Six-state clock model on the bcc lattice, with J₁, J₂ and J₃

The infinite bcc lattice consists of the integer points (x, y, z) with all three coordinates even or all odd, with metric R² = x² + y² + z². Each site has an angle φ that is a multiple of 60°, and H = Σ 2J cos(φᵢ − φⱼ), counting each pair once, with couplings labelled by symmetry class.

class | R² | example | pairs per site
1 | 3 | (0,0,0) to (1,1,1) | 4
2 | 4 | (0,0,0) to (2,0,0) | 3
3 | 8 | (0,0,0) to (2,2,0) | 6

Bound the ground-state energy per site, E₀, for (J₁, J₂, J₃) = (3, −1, 1), (−3, 1, 1) and (−2, 1, −1).

With spatial averages C = ⟨2cos(φᵢ − φⱼ)⟩, the energy per site is E = 4J₁C₁ + 3J₂C₂ + 6J₃C₃. An inequality that holds in every state of a small cluster can be averaged over all the cluster's symmetry images. That makes it a linear constraint on these moments in any configuration, periodic or not. Below, a, b, c, … are the values on a cluster's sites, in order, and brackets give the classes of their pairs. Each step adds a constraint that the last optimum violates, and minimizes E again. The steps were picked from a wider search, with the final certificate known.

For (3, −1, 1), E = 12C₁ − 3C₂ + 6C₃. Term by term, E ≥ −42 at the moments (C₁, C₂, C₃) = (−2, 2, −2).
On the triangle a (0,0,0), b (2,2,0), c (1,1,1) [ac, bc in class 1; ab in 3], with [ab] for 2cos(a − b), 2[ab] + 3[ac] + 3[bc] ≥ −8 in all 6³ states, so L₁ = 4 + 3C₁ + C₃ ≥ 0. It was −4 at the last optimum; now linear programming gives E ≥ −26 at (−2/3, 2, −2).
On the right triangle a (0,0,0), b (2,0,0), c (0,2,0) [ab, ac in 2; bc in 3], −3[ab] − 3[ac] + 2[bc] ≥ −8 in all 6³ states, so L₂ = 4 − 3C₂ + C₃ ≥ 0. It was −4; now E ≥ −22 at (−2/3, 2/3, −2).
On (2,0,0), (0,2,0), (0,0,2) [all pairs in class 3], [ab] + [ac] + [bc] ≥ −3 in all 6³ states, so L₃ = 1 + C₃ ≥ 0. It was −1; now E ≥ −21 at (−1, 1, −1).
On the rhombus a (1,−1,−1), b (0,0,0), c (2,0,0), d (1,1,1) [ab, ac, bd, cd in 1; bc in 2; ad in 3], 3[ab] + 3[ac] + 4[ad] + 2[bc] + 3[bd] + 3[cd] ≥ −12 in all 6⁴ states, so L₄ = 6 + 6C₁ + C₂ + 2C₃ ≥ 0. It was −1; now E ≥ −19 at (−5/6, 1, −1).
On the square a (0,0,0), b (2,0,0), c (0,2,0), d (2,2,0) [ab, ac, bd, cd in 2; ad, bc in 3], −[ab] − [ac] + [ad] + [bc] − [bd] − [cd] ≥ −4 in all 6⁴ states, so L₅ = 2 − 2C₂ + C₃ ≥ 0. It was −1; now E ≥ −18 at (−2, 2, 2).
The certificate is E + 18 = (9/5)L₄ + (12/5)L₅ + (6/5)(2 + C₁), in which no term is negative. From above, a search of periodic cells suggests φ = 300° where x ≡ 0 mod 2; otherwise φ = 120° (2-site cell). Per cell 2cos(φᵢ − φⱼ) sums to −16 over 8, 12 over 6 and 24 over 12 pairs, which matches the optimum, so E₀ = −18.
Relative to the ordering energy (a uniformly random configuration’s energy minus this one’s), 18, the gap went 133%, 44%, 22%, 17%, 5.6%, 0, and dropping one constraint reopens it to 8.3% (L₄) or 5.6% (L₅). As C₃ = 2 + (2/5)L₄ + (1/5)L₅ − (12/5)(2 + C₁), and C₃ ≤ 2 always, any configuration within ε of E₀ has 2 − 2ε ≤ C₃ ≤ 2.

For (−3, 1, 1), E = −12C₁ + 3C₂ + 6C₃. With L₁ to L₅, E ≥ −36 at (2, −2, −1).
On the sites of L₁, 2[ab] − 3[ac] − 3[bc] ≥ −8 in all 6³ states, so L₆ = 4 − 3C₁ + C₃ ≥ 0. It was −3; now E ≥ −24 at (1, −2, −1).
On the sites of L₂, 3[ab] + 3[ac] + 2[bc] ≥ −8 in all 6³ states, so L₇ = 4 + 3C₂ + C₃ ≥ 0. It was −3; now E ≥ −21 at (1, −1, −1).
On the centred tetrahedron a (0,0,0), b (2,2,0), c (1,1,1), d (2,0,2), e (0,2,2), add these lines, whose means follow the arrows:
  −5([ac] + [bc] + [cd] + [ce]) → −20C₁
  2([ab] + [ad] + [ae] + [bd] + [be] + [de]) → 12C₃
Over 6⁵ states the least sum is −20, so L₈ = 5 − 5C₁ + 3C₃ ≥ 0. It was −3; now E ≥ −75/4 at (7/4, −7/4, 5/4).
On the octahedron a (1,1,−1), b (0,0,0), c (2,0,0), d (0,2,0), e (2,2,0), f (1,1,1), add:
  −7([ab] + [ac] + [ad] + [ae] + [bf] + [cf] + [df] + [ef]) → −56C₁
  12[af] + 4([bc] + [bd] + [ce] + [de]) → 28C₂
  4([be] + [cd]) → 8C₃
Over 6⁶ states the least sum is −40, so L₉ = 10 − 14C₁ + 7C₂ + 2C₃ ≥ 0. It was −97/4; now E ≥ −414/35 at (2/5, −12/35, −1).
On the sites of L₈, add:
  −3([ac] + [bc] + [cd] + [ce]) → −12C₁
  2([ab] + [ad] + [ae] + [bd] + [be] + [de]) → 12C₃
Over 6⁵ states the least sum is −12, so L₁₀ = 1 − C₁ + C₃ ≥ 0. It was −2/5; now E ≥ −72/7 at (1, 4/7, 0).
The certificate is E + 72/7 = (3/7)L₈ + (3/7)L₉ + (27/7)L₁₀. Take φ = 240° where x − z ≡ 0 mod 8; φ = 180° for 6; φ = 60° for 4; otherwise φ = 0° (4-site cell). Per cell 2cos(φᵢ − φⱼ) sums to 16 over 16, 8 over 12 and 0 over 24 pairs, and the moments are (1, 2/3, 0), so −72/7 ≤ E₀ ≤ −10. The gap, (3/7)·(2/3) = 2/7, comes from L₉ = 2/3. The search did not close it.
Relative to the ordering energy, 10, the gap went 260%, 140%, 110%, 88%, 18%, 2.9%, and dropping one constraint widens it to 5.9% (L₈), 88% (L₉) or 18% (L₁₀). The simpler choice of φ = 0° everywhere has moments (2, 2, 2), so the certificate's nonzero terms are L₈ = 1 and L₁₀ = 1, and it lies (3/7)·1 + (27/7)·1 = 30/7 above the lower bound.

For (−2, 1, −1), E = −8C₁ + 3C₂ − 6C₃. With L₁ to L₁₀, E ≥ −22 at (2, 2, 2).
The certificate is E + 22 = (3/7)L₉ + 2(2 − C₁) + (48/7)(2 − C₃). Take φ = 0° everywhere. Per cell 2cos(φᵢ − φⱼ) sums to 8 over 4, 6 over 3 and 12 over 6 pairs, which matches the optimum, so E₀ = −22.
Relative to the ordering energy, 22, dropping one constraint reopens the gap to 55% (L₉). For general couplings the multipliers are 3J₂/7 on L₉, −4J₁ − 6J₂ on (2 − C₁) and (6J₂ − 42J₃)/7 on (2 − C₃). Varying J₂ alone, the proof holds for 0 ≤ J₂ ≤ 4/3. Above 4/3 the structure is beaten by φ = 240° where x + y + z ≡ 0 mod 4; φ = 180° for 1; φ = 60° for 2; otherwise φ = 0° (4-site cell), with moments (0, −2, 2).

The searches whose results were kept took 0.2 s.